Three electrons on a ring with a barrier

Three electrons (ħ = m = 1) move in the continuum on a ring of circumference 4, with −2 ≤ x ≤ 2, in the potential v(x) = 0.2χ[−0.5, 0.5], where χ is 1 on its interval and 0 elsewhere. They have the softened Coulomb repulsion w(r) = 1/√(r² + 1) along the chord r = (4/π)|sin(πΔx/4)|. E is the lowest doublet without flux. What does a flux Φ of half a quantum do?

Bounds, including those on w and one-electron levels, are rounded outwards (lower ones down, upper ones up). Tabulated gaps come from the printed numbers.

The lowest one-electron levels are:
Φ | orbital | free wavenumber | energy to first order in v | certified at least
0 | 1 | 0 | 0 + 0.050 | 0.046
0 | 2, 3 | ±(1/2)π | 1.234 + 0.050 ± 0.032 | 1.251, 1.317
0 | 4, 5 | ±π | 4.935 + 0.050 ± 0 | 4.984, 4.985
½ | 1, 2 | ±(1/4)π | 0.308 + 0.050 ± 0.045 | 0.313, 0.400
½ | 3, 4 | ±(3/4)π | 2.776 + 0.050 ± 0.015 | 2.810, 2.842
Dropping w gives E ≥ 2 × 0.046 + 1.251 = 1.343, and w ≥ w(4/π) ≥ 0.617 for each of three pairs raises that to 3.194.

A preliminary trial state gives E ≤ 3.58. Bazley's inequality w ≥ P[P(w + c)⁻¹P]⁻¹P − c holds for any projection P and shift c > 0. If P keeps the orbital products with energy under the cutoff 3.58 + 3c, all others stay at or above 3.58, and a finite matrix gives the bound. Projected singly, the pairs in the orbitals (1,1,2), even or odd under exchange, would trade means for harmonic means:
pair | number | ⟨w⟩ | 1/⟨1/(w + 0.1)⟩ − 0.1
(1,1) even | 1 | 0.776 | 0.756
(1,2) odd | 1.5 | 0.775 − 0.093 ≈ 0.682 | 0.675
(1,2) even | 0.5 | 0.775 + 0.093 ≈ 0.868 | 0.855
First order is about 1.343 + 0.776 + 1.5 × 0.682 + 0.5 × 0.868 ≈ 3.576. The cutoff 3.88 keeps seven doublets and gives 3.550. The best trial state's main configurations in the first eight orbitals have these uncertified weights.
orbitals | energy | in that matrix's lowest state | in the best trial state
(1,1,2) | 2 × 0.046 + 1.251 = 1.343 | 0.9998 | 0.9982
(2,3,3) | 1.251 + 2 × 1.317 = 3.885 | left out | 0.0012
(1,2,5) | 0.046 + 1.251 + 4.985 = 6.282 | left out | 0.0003
(1,3,4) | 0.046 + 1.317 + 4.984 = 6.347 | left out | 0.0003
all others | – | 0.0002 | under 0.0005

Rayleigh–Ritz gives upper bounds, and gaps are relative to w's effect, 2.23.
c | cutoff | states | lower | upper | gap | time
0.1 | 3.88 | 7 | 3.550 | 3.577 | 1.2% | 30 ms
1 | 6.58 | 18 | 3.57004 | 3.57054 | 0.022% | 40 ms
3 | 12.58 | 48 | 3.57037 | 3.57048 | 0.0049% | 40 ms
7 | 24.58 | 120 | 3.5704497 | 3.5704529 | 0.00014% | 50 ms
At the fixed cutoff 12.58, c = 0.15 gives 3.570059, c = 1.5 gives 3.570305, c = 3 gives 3.570373 and c = 3.3 gives only the omitted states' 12.58 − 3 × 3.3 = 2.68. Altogether 3.5704497 ≤ E ≤ 3.5704529. Even without w, the enclosures of the orbital energies would leave a gap of 1.2×10⁻⁶.

The same method encloses the other states.
state | bound without w | main orbitals and weight | lower | upper | minus E
lowest quartet at Φ = 0 | 2.614 | (1,2,3), over 99% | 4.7376123 | 4.7376164 | [1.1671594, 1.1671667]
lowest doublet at Φ = ½ | 1.026 | (1,1,2), over 99% | 3.2561812 | 3.2561842 | [−0.3142717, −0.3142655]
lowest quartet at Φ = ½ | 3.523 | (1,2,3), over 99% | 5.6461492 | 5.6461534 | [2.0756963, 2.0757037]
The flux lowers the ground state by between 0.3142655 and 0.3142717. The ground state is a doublet at both fluxes.

Other repulsions give:
w | ground state at Φ = 0 | at Φ = ½ | shift
0.1/√(r² + 1) | doublet [1.56746, 1.56747] | doublet [1.25073, 1.25074] | [−0.31674, −0.31672]
0.25/√(r² + 1) | doublet [1.90197, 1.90198] | doublet [1.58567, 1.58568] | [−0.31631, −0.31629]
0.5/√(r² + 1) | doublet [2.45887, 2.45888] | doublet [2.14328, 2.14329] | [−0.31560, −0.31558]
1.5/√(r² + 1) | doublet [4.67922, 4.67924] | doublet [4.36617, 4.36618] | [−0.31307, −0.31304]